XY triangular prism of six spins with a uniform cavity mode

With Pauli matrices X, Y, Z, and no cut-off on the quanta, whose energy is the unit,
H = h + a†a + gV(a + a†), g = 0.4,
h = X₁ + X₂ + X₃ + X₄ + X₅ + X₆ + 0.5(X₁X₂ + Y₁Y₂ + X₁X₃ + Y₁Y₃ + X₁X₄ + Y₁Y₄ + X₂X₃ + Y₂Y₃ + X₂X₅ + Y₂Y₅ + X₃X₆ + Y₃Y₆ + X₄X₅ + Y₄Y₅ + X₄X₆ + Y₄Y₆ + X₅X₆ + Y₅Y₆),
V = Z₁ + Z₂ + Z₃ + Z₄ + Z₅ + Z₆.
Enclose the lowest energy E.

Bounds are rounded outwards (lower ones down, upper ones up). Gaps come from the printed numbers.

h has the lowest level −4.713. With |A|² = A†A, dropping |a + gV|² leaves h − 0.16V² ≥ −6.757, where
V² = 6 + 2(Z₁Z₂ + Z₁Z₃ + Z₁Z₄ + Z₁Z₅ + Z₁Z₆ + Z₂Z₃ + Z₂Z₄ + Z₂Z₅ + Z₂Z₆ + Z₃Z₄ + Z₃Z₅ + Z₃Z₆ + Z₄Z₅ + Z₄Z₆ + Z₅Z₆).
The bound ignores the commutators
C = [h, V] = −2i(Y₁ + Y₂ + Y₃ + Y₄ + Y₅ + Y₆),
D = [V, C] = −4(X₁ + X₂ + X₃ + X₄ + X₅ + X₆),
C†C = 24 + 8(Y₁Y₂ + Y₁Y₃ + Y₁Y₄ + Y₁Y₅ + Y₁Y₆ + Y₂Y₃ + Y₂Y₄ + Y₂Y₅ + Y₂Y₆ + Y₃Y₄ + Y₃Y₅ + Y₃Y₆ + Y₄Y₅ + Y₄Y₆ + Y₅Y₆).

Eigenstates have ⟨[H, Va]⟩ = ⟨(C − V)a − gV²⟩ = 0. Adding cg times this and its adjoint turns the square into |a + g(1 − c)V − gcC|², and leaves h − g²[(1 + c²)V² − c(1 − c)D + c²C†C]. Its lowest level, a lower bound on E for any c, is at least −6.734 at c = 0.02, −6.726 at 0.03, −6.716 at 0.05, −6.727 at 0.1 and −6.791 at 0.15 (near the best of eleven values tried, 20 ms in all). For c = 0.05 the operator is
h − 0.1604V² + 0.0076D − 0.0004C†C = −0.972 + 0.9696(X₁ + X₂ + X₃ + X₄ + X₅ + X₆) + 0.5(X₁X₂ + X₁X₃ + X₁X₄ + X₂X₃ + X₂X₅ + X₃X₆ + X₄X₅ + X₄X₆ + X₅X₆) + 0.4968(Y₁Y₂ + Y₁Y₃ + Y₁Y₄ + Y₂Y₃ + Y₂Y₅ + Y₃Y₆ + Y₄Y₅ + Y₄Y₆ + Y₅Y₆) − 0.3208(Z₁Z₂ + Z₁Z₃ + Z₁Z₄ + Z₁Z₅ + Z₁Z₆ + Z₂Z₃ + Z₂Z₄ + Z₂Z₅ + Z₂Z₆ + Z₃Z₄ + Z₃Z₅ + Z₃Z₆ + Z₄Z₅ + Z₄Z₆ + Z₅Z₆) − 0.0032(Y₁Y₅ + Y₁Y₆ + Y₂Y₄ + Y₂Y₆ + Y₃Y₄ + Y₃Y₅).

The adiabatic bound works with the coordinate q = (a + a†)/2 instead. The zero-point energy of an oscillator of frequency κ gives a†a ≥ (1 − κ²)q² − (1 − κ)/2, and what is left can be minimized at each q. The lowest level of h + 0.8qV is concave in q, so it lies above its chords, and its slope is at most 4.8 in size. At q = 0, ±0.4, …, ±2.8 it is at least −4.714, −4.91, −5.66, −6.975, −8.75, −10.559, −12.389, −14.235. With κ = 0.05 the worst piece is −1.409 − 4.575q + 0.9975q² − 0.475, at q ≈ 2.293, so E ≥ −7.130. A finer and wider grid gives −7.128 at κ = 0.05, and a coherent state at q = 2.3 gives E ≤ −6.639.

Ritz gives −4.893 with 1 quantum, −4.954 with 2, −5.605 with 4, −6.463 with 8 and −6.65111 with 16. From below, E ≥ x if every 64×64 pivot Fₙ = h + n − x − (n + 1)g²VFₙ₊₁⁻¹V is positive, where a completed square shows Fₙ ≥ n/2 for large n. With that and Ritz at 36 quanta, E is in [−6.6514703, −6.6514702] (0.2 s). Relative to the shift from h's level (≈ 1.94) the gaps are 5.4% (square), 3.3% (commutator) and 25% (adiabatic).

uncertified means | h | V² | D | C†C
lowest level at c = 0 | −1.57 | 32.40 | 8.30 | 19.50
at c = 0.05 | −1.53 | 32.68 | 7.97 | 20.02
Ritz state, with ⟨a†a⟩ ≈ 5.2 | −1.39 | 33.30 | 7.16 | 23.35

As g varies, with the lower bounds on the left:
g | square | commutator (c) | adiabatic (κ) | E | coherent state
0.1 | −4.741 | −4.732 (0.25) | −4.744 (0.94) | [−4.726, −4.725] | −4.713
0.2 | −4.823 | −4.791 (0.2) | −4.839 (0.75) | [−4.763, −4.762] | −4.713
0.3 | −4.966 | −4.894 (0.2) | −5.064 (0.3) | [−4.832, −4.831] | −4.713
0.4 | −6.757 | −6.716 (0.05) | −7.128 (0.05) | [−6.652, −6.651] | −6.639
0.6 | −13.552 | −13.522 (0.03) | −13.976 (0) | [−13.481, −13.480] | −13.473
0.8 | −23.421 | −23.399 (0.02) | −23.867 (0) | [−23.370, −23.369] | −23.366